Three spins coupled to one boson mode

X and Z are Pauli matrices, a string is a product of them, and a annihilates a boson. Enclose the lowest eigenvalue E₀ of
  (a) H = Z₁Z₃ − 2X₁ − 4X₂ − 2X₃ + a†a + (a + a†)(Z₁ + Z₂ + 2Z₃)
  (b) H = −Z₁Z₃ − 2X₁ − 2X₂ − 2X₃ + a†a + (a + a†)(Z₁ + Z₂ + Z₃)
  (c) H = −2Z₁Z₃ − X₁ − 3X₂ − 2X₃ + 4a†a + (a + a†)(2Z₁ + Z₂ + Z₃)
  (d) H = −2Z₁Z₃ − 2X₁ − 4X₂ − X₃ + 2a†a + (a + a†)(Z₁ + Z₂ + 2Z₃)

Bounds are rounded outwards (lower ones down, upper ones up). Percentages come from the rounded numbers as printed.

(a) A mode of frequency ω that couples to a spin operator Q has ωa†a + (a + a†)Q = ω(a + Q/ω)†(a + Q/ω) − Q²/ω. The first term is nonnegative, and is dropped. Here Q²/ω is
  (Z₁ + Z₂ + 2Z₃)²/1 = 6 + 2Z₁Z₂ + 4Z₁Z₃ + 4Z₂Z₃, for a
so H ≥ −6 + K, with K = −3Z₁Z₃ − 2X₁ − 4X₂ − 2X₃ − 2Z₁Z₂ − 4Z₂Z₃. On any set of mutually anticommuting strings P, Σ⟨P⟩² ≤ 1, because the operator Σ⟨P⟩P has the mean Σ⟨P⟩² and squares to that same number. These inequalities can be added with weights. The weighted sets
  2 × {X₁, Z₁Z₂}
  1 × {X₂, Z₁Z₂}
  1 × {Z₁Z₃, X₁}
  3 × {Z₁Z₃, X₃}
  5 × {X₂, Z₂Z₃}
add up to 4⟨Z₁Z₃⟩² + 3⟨X₁⟩² + 6⟨X₂⟩² + 3⟨X₃⟩² + 3⟨Z₁Z₂⟩² + 5⟨Z₂Z₃⟩² ≤ 12. By Cauchy–Schwarz, with each squared coupling divided by its coefficient in that sum,
  ⟨K⟩² ≤ 12·(9/4 + 4/3 + 16/6 + 4/3 + 4/3 + 16/5) = 727/5,
so E₀ ≥ −18.0582.

For an upper bound, give the spins (⟨Z⟩, ⟨X⟩) = (−0.96, 0.28), (−0.8, 0.6), (−0.96, 0.28), so that ⟨Q⟩ is −3.68 for a. A coherent state with a = −⟨Q⟩/ω adds −⟨Q⟩²/ω, and ⟨H⟩ = (−0.96)·(−0.96) − 2·0.28 − 4·0.6 − 2·0.28 − 13.5424 = −16.1408.

Hence −18.0582 ≤ E₀ ≤ −16.1408, a gap of 12% of the trial energy's depth below the mean over all spin states with no bosons (at 0). Numerically (uncertified) E₀ ≈ −16.4063, so the lower bound has 86% of the slack.

(b) Here Q²/ω is
  (Z₁ + Z₂ + Z₃)²/1 = 3 + 2Z₁Z₂ + 2Z₁Z₃ + 2Z₂Z₃, for a
so H ≥ −3 + K, with K = −3Z₁Z₃ − 2X₁ − 2X₂ − 2X₃ − 2Z₁Z₂ − 2Z₂Z₃. The weighted sets
  4 × {X₁, Z₁Z₂}
  1 × {X₂, Z₁Z₂}
  2 × {Z₁Z₃, X₁}
  6 × {Z₁Z₃, X₃}
  5 × {X₂, Z₂Z₃}
add up to 8⟨Z₁Z₃⟩² + 6⟨X₁⟩² + 6⟨X₂⟩² + 6⟨X₃⟩² + 5⟨Z₁Z₂⟩² + 5⟨Z₂Z₃⟩² ≤ 18. By Cauchy–Schwarz,
  ⟨K⟩² ≤ 18·(9/8 + 4/6 + 4/6 + 4/6 + 4/5 + 4/5) = 1701/20,
so E₀ ≥ −12.2223.

For an upper bound, give the spins (⟨Z⟩, ⟨X⟩) = (−0.96, 0.28), (−0.96, 0.28), (−0.96, 0.28), so that ⟨Q⟩ is −2.88 for a. Then ⟨H⟩ = −(−0.96)·(−0.96) − 2·0.28 − 2·0.28 − 2·0.28 − 8.2944 = −10.896.

Hence −12.2223 ≤ E₀ ≤ −10.896, a gap of 12% of the trial energy's depth below the mean over all spin states with no bosons (at 0). Numerically E₀ ≈ −10.9260, so the lower bound has 98% of the slack.

(c) Here Q²/ω is
  (2Z₁ + Z₂ + Z₃)²/4 = 3/2 + Z₁Z₂ + Z₁Z₃ + (1/2)Z₂Z₃, for a
so H ≥ −3/2 + K, with K = −3Z₁Z₃ − X₁ − 3X₂ − 2X₃ − Z₁Z₂ − (1/2)Z₂Z₃. The weighted sets
  5 × {X₂, Z₁Z₂}
  3 × {Z₁Z₃, X₁}
  6 × {Z₁Z₃, X₃}
  2 × {X₂, Z₂Z₃}
add up to 9⟨Z₁Z₃⟩² + 3⟨X₁⟩² + 7⟨X₂⟩² + 6⟨X₃⟩² + 5⟨Z₁Z₂⟩² + 2⟨Z₂Z₃⟩² ≤ 16. By Cauchy–Schwarz,
  ⟨K⟩² ≤ 16·(9/9 + 1/3 + 9/7 + 4/6 + 1/5 + (1/4)/2) = 2022/35,
so E₀ ≥ −9.1008.

For an upper bound, give the spins (⟨Z⟩, ⟨X⟩) = (−0.96, 0.28), (−0.6, 0.8), (−0.8, 0.6), so that ⟨Q⟩ is −3.32 for a. Then ⟨H⟩ = −2·(−0.96)·(−0.8) − 0.28 − 3·0.8 − 2·0.6 − 0.25·11.0224 = −8.1716.

Hence −9.1008 ≤ E₀ ≤ −8.1716, a gap of 11% of the trial energy's depth below the mean over all spin states with no bosons (at 0). Numerically E₀ ≈ −8.5444, so the lower bound has 60% of the slack.

(d) Here Q²/ω is
  (Z₁ + Z₂ + 2Z₃)²/2 = 3 + Z₁Z₂ + 2Z₁Z₃ + 2Z₂Z₃, for a
so H ≥ −3 + K, with K = −4Z₁Z₃ − 2X₁ − 4X₂ − X₃ − Z₁Z₂ − 2Z₂Z₃. The weighted sets
  1 × {X₂, Z₁Z₂}
  2 × {Z₁Z₃, X₁}
  1 × {Z₁Z₃, X₃}
  2 × {X₂, Z₂Z₃}
add up to 3⟨Z₁Z₃⟩² + 2⟨X₁⟩² + 3⟨X₂⟩² + ⟨X₃⟩² + ⟨Z₁Z₂⟩² + 2⟨Z₂Z₃⟩² ≤ 6. By Cauchy–Schwarz,
  ⟨K⟩² ≤ 6·(16/3 + 4/2 + 16/3 + 1 + 1 + 4/2) = 100,
so E₀ ≥ −13.

For an upper bound, give the spins (⟨Z⟩, ⟨X⟩) = (0.96, 0.28), (0.6, 0.8), (1, 0), so that ⟨Q⟩ is 3.56 for a. Then ⟨H⟩ = −2·0.96 − 2·0.28 − 4·0.8 − 0.5·12.6736 = −12.0168.

Hence −13 ≤ E₀ ≤ −12.0168, a gap of 8.2% of the trial energy's depth below the mean over all spin states with no bosons (at 0). Numerically E₀ ≈ −12.1637, so the lower bound has 85% of the slack.